Five particles on a line with contact forces, of masses 3, 3, 3, 1 and ∞

In the 1D continuum (ħ = 1), five particles with masses 3, 3, 3, 1 and ∞ have
H = p₁²/6 + p₂²/6 + p₃²/6 + p₄²/2 − δ(x₁₂) − δ(x₁₃) − 4δ(x₁₄) − 2δ(x₁₅) − δ(x₂₃) − 4δ(x₂₄) − 2δ(x₂₅) − 4δ(x₃₄) − 2δ(x₃₅) − δ(x₄₅).
E is the bottom of the spectrum, with particle 5 fixed, with no exchange symmetry imposed. Here xᵢⱼ = xᵢ − xⱼ.

Final and intermediate bounds are rounded outwards (lower ones down, upper ones up). Percentage gaps come from the printed bounds.

1. Pairs. If the momentum k is conjugate to a separation x, the lowest level of ak² − gδ(x) is −g²/(4a). A sum of such terms is at least the sum of their minima, and repulsions can be dropped. If each particle splits its kinetic energy equally among its pairs, they get a = 1/12, 1/12, 1/6, 1/24, 1/12, 1/6, 1/24, 1/6, 1/24, 1/8, and E ≥ −(3/(1/12) + 3·16/(1/6) + 3·4/(1/24) + 1/(1/8))/4 = −155.

2. Local energy. The kinks of ψ = exp(−(1/2)(3|x₁₂| + 3|x₁₃| + 6|x₁₄| + 12|x₁₅| + 3|x₂₃| + 6|x₂₄| + 12|x₂₅| + 6|x₃₄| + 12|x₃₅| + 2|x₄₅|)) cancel every δ. With the particles in a given order, ψ decays along each gap at a rate that sums the coefficients across it. Let Q = Σ (change of rate at a particle)²/(its mass). With rates in units of 1/2, Hψ/ψ = −(1/8)Q. Up to symmetry the orders are
12345: rates 24, 42, 54, 38; Q = 24²/3 + 18²/3 + 12²/3 + 16² = 604
12354: rates 24, 42, 54, 20; Q = 24²/3 + 18²/3 + 12²/3 + 20² = 748
12435: rates 24, 42, 38, 38; Q = 24²/3 + 18²/3 + 4² = 316
12453: rates 24, 42, 38, 24; Q = 24²/3 + 18²/3 + 4² + 24²/3 = 508
12534: rates 24, 42, 32, 20; Q = 24²/3 + 18²/3 + 12²/3 + 20² = 748
12543: rates 24, 42, 32, 24; Q = 24²/3 + 18²/3 + 8² + 24²/3 = 556
14235: rates 24, 32, 38, 38; Q = 24²/3 + 8² + 6²/3 = 268
14253: rates 24, 32, 38, 24; Q = 24²/3 + 8² + 6²/3 + 24²/3 = 460
15234: rates 24, 38, 32, 20; Q = 24²/3 + 6²/3 + 12²/3 + 20² = 652
41235: rates 20, 32, 38, 38; Q = 20² + 12²/3 + 6²/3 = 460
By Barta's inequality a worst order, 12354, gives E ≥ −(1/8)·748 = −93.5.

3. The same ψ as a trial state. An order's weight is its relative multiplicity (1 unless marked) over the product of its rates:
Σ weights = 1/2068416 + 1/1088640 + 1/1455552 + 1/919296 + 1/645120 + 1/774144 + 1/1108992 + 1/700416 + 1/583680 + 1/924160 ≤ 0.000011144,
Σ weights·Q = 604/2068416 + 748/1088640 + 316/1455552 + 508/919296 + 748/645120 + 556/774144 + 268/1108992 + 460/700416 + 652/583680 + 460/924160 ≥ 0.0061397,
so E ≤ −(1/8)·0.0061397/0.000011144 ≤ −68.86.

Result: −93.5 ≤ E ≤ −68.86. Relative to the trial state's total binding, 68.86, the gaps are 125% (equal shares) and 35.8% (local energy). Orders equivalent to 12354 hold 8.2% of ψ², and those equivalent to 15234, with the largest weight, hold 15.4%.

The same argument bounds each pair of fragments. Their largest Q add up to one of these values, each shown for one split:
2345 and 1: 21²/3 + 15²/3 + 14² = 418
1235 and 4: 18²/3 + 12²/3 + 18²/3 = 264
1234 and 5: 12²/3 + 6²/3 + 18² = 384
345 and 12: 18²/3 + 8² + 3²/3 + 3²/3 = 178
235 and 14: 15²/3 + 15²/3 + 6²/3 + 6² = 198
234 and 15: 9²/3 + 3²/3 + 12² + 12²/3 = 222
123 and 45: 6²/3 + 6²/3 + 2² = 28
So the break-up threshold is at least −(1/8)·418 = −52.25, and the cluster is bound by at least 16.61.

Second case. Five particles with masses 3, 3, 3, 1 and ∞ have
H = p₁²/6 + p₂²/6 + p₃²/6 + p₄²/2 − 3δ(x₁₂) − 3δ(x₁₃) − 2δ(x₁₄) − 3δ(x₁₅) − 3δ(x₂₃) − 2δ(x₂₄) − 3δ(x₂₅) − 2δ(x₃₄) − 3δ(x₃₅) − 6δ(x₄₅).

1. Pairs. If each particle splits its kinetic energy equally among its pairs, they get a = 1/12, 1/12, 1/6, 1/24, 1/12, 1/6, 1/24, 1/6, 1/24, 1/8, and E ≥ −(3·9/(1/12) + 3·4/(1/6) + 3·9/(1/24) + 36/(1/8))/4 = −333.

2. Local energy. The kinks of ψ = exp(−(3/2)(3|x₁₂| + 3|x₁₃| + |x₁₄| + 6|x₁₅| + 3|x₂₃| + |x₂₄| + 6|x₂₅| + |x₃₄| + 6|x₃₅| + 4|x₄₅|)) cancel every δ. With rates in units of 3/2, Hψ/ψ = −(9/8)Q. Up to symmetry the orders are
12345: rates 13, 20, 21, 22; Q = 13²/3 + 7²/3 + 1²/3 + 1² = 74
12354: rates 13, 20, 21, 7; Q = 13²/3 + 7²/3 + 1²/3 + 7² = 122
12435: rates 13, 20, 23, 22; Q = 13²/3 + 7²/3 + 3² + 1²/3 = 82
12453: rates 13, 20, 23, 13; Q = 13²/3 + 7²/3 + 3² + 13²/3 = 138
12534: rates 13, 20, 18, 7; Q = 13²/3 + 7²/3 + 11²/3 + 7² = 162
12543: rates 13, 20, 18, 13; Q = 13²/3 + 7²/3 + 5² + 13²/3 = 154
14235: rates 13, 18, 23, 22; Q = 13²/3 + 5² + 5²/3 + 1²/3 = 90
14253: rates 13, 18, 23, 13; Q = 13²/3 + 5² + 5²/3 + 13²/3 = 146
15234: rates 13, 23, 18, 7; Q = 13²/3 + 5²/3 + 11²/3 + 7² = 154
41235: rates 7, 18, 23, 22; Q = 7² + 11²/3 + 5²/3 + 1²/3 = 98
By Barta's inequality the worst order, 12534, gives E ≥ −(9/8)·162 = −729/4 ≥ −182.3.

3. The same ψ as a trial state.
Σ weights = 1/120120 + 1/38220 + 1/131560 + 1/77740 + 1/32760 + 1/60840 + 1/118404 + 1/69966 + 1/37674 + 1/63756 ≤ 0.00016689,
Σ weights·Q = 74/120120 + 122/38220 + 82/131560 + 138/77740 + 162/32760 + 154/60840 + 90/118404 + 146/69966 + 154/37674 + 98/63756 ≥ 0.022154,
so E ≤ −(9/8)·0.022154/0.00016689 ≤ −149.3.

Result: −182.3 ≤ E ≤ −149.3. Relative to the trial state's total binding, 149.3, the gaps are 123% (equal shares) and 22.1% (local energy). Orders equivalent to 12534 hold 18.3% of ψ².

The same argument bounds each pair of fragments. Their largest Q add up to one of these values, each shown for one split:
2345 and 1: 10²/3 + 8²/3 + 6² = 272/3
1235 and 4: 12²/3 + 6²/3 + 12²/3 = 108
1234 and 5: 7²/3 + 1²/3 + 5²/3 + 3² = 34
345 and 12: 7²/3 + 5² + 3²/3 + 3²/3 = 142/3
235 and 14: 9²/3 + 9²/3 + 1²/3 + 1² = 166/3
234 and 15: 4²/3 + 2²/3 + 2² + 6²/3 = 68/3
123 and 45: 6²/3 + 6²/3 + 4² = 40
So the break-up threshold is at least −(9/8)·108 = −121.5, and the cluster is bound by at least 27.8.